Sharing out the kinetic energy in H₈⁷⁺ as a staggered trigonal dumbbell

Nucleus 1 (charge 1) is at (0,0,0.4); nucleus 2 (charge 1) is at (0,0,−0.4); nuclei 3–5 (charge 1) are at height z = 0.8, 0.48 from the z axis, at azimuths 0°, 120° and 240°; nuclei 6–8 (charge 1) are at height z = −0.8, 0.48 from the z axis, at azimuths 60°, 180° and 300°. They are held fixed. An electron in ℝ³, at distances r₁, …, r₈ from them, has H = −½Δ − 1/r₁ − … − 1/r₈ in atomic units. How well do fragments of fewer than 8 nuclei bound its ground energy E from below?

Bounds are rounded outwards (lower ones down, upper ones up). Gaps, and the percentages of them closed, come from the printed bounds.

The point group D₃d makes the sites within {1,2} and {3–8} equivalent. The distances are
site | to 1 | to 2 | to 3 | to 4 | to 5 | to 6 | to 7 | to 8
1 | 0 | 0.8 | 0.625 | 0.625 | 0.625 | 1.29 | 1.29 | 1.29
3 | 0.625 | 1.29 | 0 | 0.831 | 0.831 | 1.67 | 1.87 | 1.67

If H is an average of Hamiltonians with charges on fewer sites, E is at least the average of their ground energies, since H's ground state is a trial state for each of these fragments. If each fragment's weight is shared among its images under D₃d, it's enough to match the total charges 2 on {1,2} and 6 on {3–8}. Single atoms do best with charge 8 each and the weights 1/4 and 3/4, which gives E ≥ −32. For more sites, a search with linear programs picks weights, and charges in steps of 0.5. Beyond pairs it skips some sets of sites, favouring the most spread out. Pairs are certified in spheroidal coordinates, larger fragments by Birman–Schwinger.

With nearest-neighbour pairs:
−½Δ − 2/r₁ − 6/r₃ (sites 0.625 apart) ≥ −21.26, weight 1
Its images average to H, so E ≥ −21.26.

With all pairs:
−½Δ − 4/r₁ − 4/r₆ (sites 1.29 apart) ≥ −11.45, weight 1/2
−½Δ − 4/r₃ − 4/r₇ (sites 1.87 apart) ≥ −10.21, weight 1/2
The charges add up: (1/2)(4) = 2 on {1,2}; (1/2)(4) + (1/2)(8) = 6 on {3–8}. So E ≥ −(1/2)(11.45) − (1/2)(10.21) ≥ −10.83.

With triples:
−½Δ − 3/r₁ − 2.5/r₆ − 2.5/r₇ (sites 1.29, 1.29, 0.831 apart) ≥ −9.45, weight 5/11
−½Δ − 3.5/r₁ − 2.5/r₆ − 3/r₇ ≥ −11.13, weight 2/11
−½Δ − 2.5/r₃ − 2/r₄ − 3/r₇ (sites 0.831, 1.87, 1.67 apart) ≥ −7.63, weight 4/11
The charges add up: (5/11)(3) + (2/11)(3.5) = 2 on {1,2}; (5/11)(5) + (2/11)(5.5) + (4/11)(7.5) = 6 on {3–8}. So E ≥ −(5/11)(9.45) − (2/11)(11.13) − (4/11)(7.63) ≥ −9.10.

With quadruples:
−½Δ − 2/r₁ − 1.5/r₃ − 2/r₆ − 2/r₇ (sites 0.625, 1.29, 1.29, 1.67, 1.87, 0.831 apart) ≥ −7.72, weight 1/2
−½Δ − 2/r₁ − 2/r₃ − 2/r₆ − 2.5/r₇ ≥ −8.98, weight 1/2
The charges add up: (1/2)(2) + (1/2)(2) = 2 on {1,2}; (1/2)(5.5) + (1/2)(6.5) = 6 on {3–8}. So E ≥ −(1/2)(7.72) − (1/2)(8.98) ≥ −8.35.

All 8 nuclei together, with 16 Sturmian shells each, give −7.8462 ≤ E ≤ −7.8440 in 2.7 s. Gaps are measured from −7.8440.
fragments | site sets tried | lower | gap/(−E) | previous gap closed | added time
atoms | 2 | −32 | 308% | – | –
nearest-neighbour pairs | 1 | −21.26 | 171% | 44% | 0.2 s
all pairs | 6 | −10.83 | 38% | 78% | 0.2 s
triples | 6 | −9.10 | 16% | 58% | 14 s
quadruples | 9 | −8.35 | 6.5% | 60% | 15 s

By weight, the chosen pairs are 1.58 apart, against 1.18 over all 28 pairs. Searching again without one pair and its equivalents takes −10.83 to −11.20 for {1,6} and −10.98 for {3,7}. The pair bound lets each fragment choose its own state, with these uncertified moments:
state | ⟨−½Δ⟩ | ⟨1/r⟩ at 1,2 | ⟨1/r⟩ at 3–8
{1,6}, charges 4, 4 | 7.10 | 2.32 | 2.32
{3,7}, charges 4, 4 | 7.70 | – | 2.24
all 8 | 2.1 | 1.66 | 1.11
On average they pay 7.40 of kinetic energy for 18.2 of attraction, where the real state pays 2.1 for 9.9.

The nuclei repel by at least 27.91, so the −21.26 from nearest-neighbour pairs, unlike the atoms' bound, puts this geometry above −0.5, the energy of hydrogen and 7 distant bare nuclei.